Lowest energy at 4 flux quanta per cell in a rectangular lattice with plane group p2mg

A spinless charge in the infinite plane has H = (−i∇ − A)² + V, with

V = −0.5 C₁ − 0.6 C₂
C₁ = cos y
C₂ = sin x sin 2y

The coordinates are the phases bᵢ·r of the cell's reciprocal basis, so ∇² = ∂x² + 1.5∂y², with energies in units of ħ²b₁²/2m. Reciprocal vectors G = (h, j) have integer entries, and |G|² = h² + 1.5j². Lengths are in units of 1/b₁. The field B = curl A is uniform, and B times the cell's area is 2π × 4. Bound the bottom E₀ of the spectrum.

Bounds are rounded outwards (lower ones down, upper ones up) unless marked ≈, and the factors exp(−X/2) and √(1 − exp(−X)) below are rounded up. Percentages come from the printed numbers.

The cell's area is 4π²/√1.5, so B ≈ 0.7796968, and without V the Landau levels are (2n + 1)B. Term by term V ≥ −(0.5×1 + 0.6×1) = −1.1, and subdividing the cell proves V ≥ v = −0.977. Hence E₀ ≥ B + v ≥ −0.198. By the diamagnetic inequality, E₀ is also at least its value with no field, which plane waves put above −0.094. To mix the two, let K = (−i∇ − A)² ≥ B and write H = 0.8K + (0.2K + V). The bracket is at least the bottom of −0.2∇² + V, which plane waves put above −0.327. So E₀ ≥ 0.8B − 0.327 ≥ 0.296, better than either.

Let P project on the lowest Landau level. It turns a wave exp(iG·r) into exp(−X/2) times a unitary, with X = |G|²/2B. These are the waves of V and V²:

wave | G² | sum of coefficients' sizes ≤ | X | exp(−X/2) ≤
C₁ | 1.5 | 1 | 0.962 | 0.619
C₂ | 7 | 1 | 4.49 | 0.106
C₃ = sin x sin y | 2.5 | 1 | 1.603 | 0.449
C₄ = cos 2x | 4 | 1 | 2.565 | 0.278
C₅ = cos 2y | 6 | 1 | 3.848 | 0.147
C₆ = sin x sin 3y | 14.5 | 1 | 9.30 | 0.010
C₇ = cos 4y | 24 | 1 | 15.4 | 0.001
C₈ = cos 2x cos 4y | 28 | 1 | 18.0 | 0.001

So ‖PVP‖ ≤ 0.5×0.619 + 0.6×0.106 = 0.3731. Each wave leaks out of the level with amplitude √(1 − exp(−X)), so the squared coupling to higher levels is at most (0.5×0.787 + 0.6×0.995)² ≤ 0.982. It's also at most ‖PV²P‖, and
V² = 0.215 + 0.3 C₃ − 0.09 C₄ + 0.125 C₅ + 0.3 C₆ − 0.09 C₇ + 0.09 C₈
makes that at most 0.215 + 0.3×0.449 + 0.09×0.278 + 0.125×0.147 + 0.3×0.01 + 0.09×0.001 + 0.09×0.001 ≤ 0.397. The two blocks of H are at least B − 0.3731 ≥ 0.4065 and 3B + v ≥ 1.3620. The 2×2 matrix with that diagonal and squared coupling 0.397 gives E₀ ≥ 0.093, which is no improvement. From above, the level's Gaussian state damps each wave by exp(−X). Centred at (0, 0)π, where C₁ ≈ 1.00 and C₂ ≈ 0, it gives E₀ ≤ 0.589.

The unitaries for (1, 0) and (0, 1) commute up to exp(±2πi × 1/4), so they reduce to 4×4 clock and shift matrices, times phases exp(iθ₁) and exp(iθ₂). Now let P keep N levels. At each θ, Ritz's method gives an upper bound. Any E < (2N + 1)B + v is a lower one if no eigenvalue falls below it on subtracting [PV²P − (PVP)²]/[(2N + 1)B + v − E] (Schur). The best state's energy is stationary in θ, so a grid of half-spacing δ misses it by at most ½Σ|V(G)|(|h| + |j|)²δ² ≈ 2.95δ², an allowance that the lower bounds include.

N | (2N + 1)B + v | E₀ ≥ | E₀ ≤ | width/(B − E₀) | allowance for θ | time
1 | 1.36 | 0.308 | 0.465 | 45% | 0.00062 | 0.7 s
2 | 2.92 | 0.401 | 0.461 | 17% | 0.00062 | 0.6 s
4 | 6.04 | 0.426 | 0.438 | 3.4% | 6.9×10⁻⁵ | 2.7 s
8 | 12.28 | 0.4302 | 0.4316 | 0.40% | 6.9×10⁻⁵ | 4.5 s
20 | 30.99 | 0.430429 | 0.430500 | 0.020% | 6.9×10⁻⁵ | 16 s

So 0.430429 ≤ E₀ ≤ 0.430500, and the lattice lowers the energy by between 0.349196 and 0.349268. The lowest level's upper bound alone finds 90% of the proved 0.349196. At other fields:

flux quanta | B | E₀ | B − E₀
0 | 0 | [−0.094, −0.093] | [0.093, 0.094]
2 | 0.3898 | [0.138, 0.141] | [0.248, 0.252]
4 | 0.7796968 | [0.430429, 0.430500] | [0.349196, 0.349268]
8 | 1.5594 | [1.089, 1.091] | [0.468, 0.471]